Temple's bound for BeH₄⁷⁺ as a piece of the face-centred cubic lattice

Nuclei 1–5, of charges 1, 4, 1, 1, 1, are fixed at (0,0,1), (1,0,0), (2,0,1), (3,1,1) and (4,0,1), in units of 1/√2. An electron in ℝ³, at distances r₁, …, r₅ from them, has H = −½Δ − 1/r₁ − 4/r₂ − 1/r₃ − 1/r₄ − 1/r₅ in atomic units. We enclose its ground energy E from a trial function's mean ⟨H⟩ and variance σ².

Bounds are rounded outwards (lower ones down, upper ones up), and gaps come from the printed numbers. Each basis's ⟨H⟩ and Eckart's numerator are rounded up, and ρ and Eckart's denominator down.

The point group is C₁, and no two sites are equivalent. The distances, which the sums use unrounded, are
site | to 1 | to 2 | to 3 | to 4 | to 5 | others' charge/distance, summed | ⟨H⟩ in its 1s orbital
1 | 0 | 1 | 1.41 | 2.24 | 2.83 | 5.51 | −4.80
2 | 1 | 0 | 1 | 1.73 | 2.24 | 3.02 | −11.0
3 | 1.41 | 1 | 0 | 1 | 1.41 | 6.41 | −5.36
4 | 2.24 | 1.73 | 1 | 0 | 1 | 4.76 | −4.50
5 | 2.83 | 2.24 | 1.41 | 1 | 0 | 3.85 | −3.91

If ρ is at most the next level, then ⟨(H−E)(H−ρ)⟩ ≥ 0, so E ≥ ⟨H⟩ − σ²/(ρ − ⟨H⟩) once ⟨H⟩ < ρ. Birman–Schwinger with N Sturmian shells on each of the 5 sites and a bounded tail certifies these floors under the first three levels:
N | lowest | second | third | time
2 | −14.3 | −6.83 | −6.42 | 20 ms
4 | −12.1 | −5.97 | −5.31 | 40 ms
6 | −11.5 | −5.84 | −5.13 | 0.2 s
8 | −11.3 | −5.80 | −5.09 | 1.0 s
9 | −11.20 | −5.791 | −5.078 | 3.3 s
So take ρ = −5.8.

As a first trial function u, add up
4e^(−2r₂²) + 10e^(−15r₂²).
With T = −½Δ and V = T − H, normalized u has ⟨T⟩ = 6.86, ⟨V⟩ = 17.51, ‖Tu‖² = 159.2, 2⟨Tu,Vu⟩ = 457.1 and ⟨V²⟩ = 486.7. So ⟨H⟩ is in [−10.65, −10.64] and σ² = ‖Hu‖² − ⟨H⟩² ≈ 159.2 − 457.1 + 486.7 − 113.4, from unrounded integrals, is at most 75.4, which gives E ≥ −10.65 − 75.4/4.84 ≥ −26.3.

Now give each site Gaussians with exponents 0.4×2.5ʲ, j = 0–31 for s, 1–10 for p, 1–6 for d and 2–4 for f; the interval integrals take 7.6 s. Temple uses the Ritz vector, and Lehmann's bound is Temple's maximized over the basis, which grows in j or in angular momentum, whichever gives the smaller σ². The split is the percentage of σ² within 0.03 of a site, from 0.03 to 0.3, and beyond 0.3 (uncertified).
basis | size | ⟨H⟩ | σ² ≤ | split | Temple | Lehmann | its gap/(−E)
s, j≤3 | 20 | −10.34 | 65.0 | 40/53/7 | −24.7 | −14.8 | 40%
s, j≤6 | 35 | −11.01 | 46.0 | 88/12/<1 | −19.9 | −13.8 | 25%
s, j≤10 | 55 | −11.03 | 9.25 | 98/1/1 | −12.8 | −12.3 | 11%
s, j≤15 | 80 | −11.034 | 1.13 | 85/3/12 | −11.25 | −11.24 | 1.9%
s, j≤20 | 105 | −11.0341 | 0.265 | 37/12/51 | −11.085 | −11.077 | 0.39%
sp, j≤20 | 255 | −11.0489 | 0.107 | 91/1/8 | −11.070 | −11.069 | 0.18%
sp, j≤25 | 280 | −11.04892 | 0.0200 | 49/8/43 | −11.0528 | −11.0525 | 0.032%
sp, j≤31 | 310 | −11.04892 | 0.0110 | 7/15/78 | −11.0511 | −11.0508 | 0.017%
spd, j≤31 | 460 | −11.049246 | 0.00285 | 28/16/56 | −11.04979 | −11.04967 | 0.0038%
spdf, j≤31 | 565 | −11.049270 | 0.00146 | 47/13/40 | −11.04955 | −11.04952 | 0.0023%
In the last row Temple's bound is 0.00146/5.25 ≈ 0.00028 under ⟨H⟩, and beats the Sturmian floor −11.20.

Raising the top exponent from 3815 to 372529 divides σ² by 8.2 and lifts Temple's bound by 1.6, while the unrounded ⟨H⟩ moves by 9×10⁻⁵. A missing cusp costs variance in proportion to (charge × ψ)² at the site. The best ψ has |ψ| = 0.13 at {1}, |ψ| = 4.5 at {2}, |ψ| = 0.16 at {3}, |ψ| = 0.011 at {4} and |ψ| = 0.0017 at {5}, which, counting every site, predicts shares of <1%, 100%, <1%, <1% and <1%; within 0.03 of the sites, the row s, j≤10 has <1%, 100%, <1%, <1% and <1%. In the row s, j≤3, Lehmann's vector cuts Temple's error, measured from −11.049270, 3.6-fold although only 27% of it is the wanted state; 60% is the last row's second Ritz state, at −5.76.

Leaving out some of the 565 functions moves the two unrounded bounds as follows:
left out | ⟨H⟩ rises by | Lehmann falls by
j>10 | 9.0×10⁻⁵ | 0.46
exponents up to 1 | 0.0034 | 0.0036
p | 0.0036 | 0.0040
d | 0.00027 | 0.00094
f | 2.4×10⁻⁵ | 0.00016
those on {1} | 0.00044 | 0.0025
those on {2} | 1.9 | 1.6
those on {3} | 0.00055 | 0.0011
those on {4} | 2.7×10⁻⁶ | 1.3×10⁻⁵
those on {5} | 3.6×10⁻⁷ | 1.1×10⁻⁶

With ρ = −6.83 from N = 2, Temple's last gap would be 0.00035 in place of 0.00028. Lehmann's method with two levels under ρ = −5.08 gives E ≥ −11.04949. Its floor for the second level, with the second Ritz value, puts that level in [−5.7645, −5.7627], which is [5.2847, 5.2868] above E. By Eckart's inequality, at most (⟨H⟩ − E)/(ρ − E) ≤ 0.00022/5.24 ≤ 4.2×10⁻⁵ of the last Ritz vector's squared norm lies outside the true state. Altogether −11.04949 ≤ E ≤ −11.04927.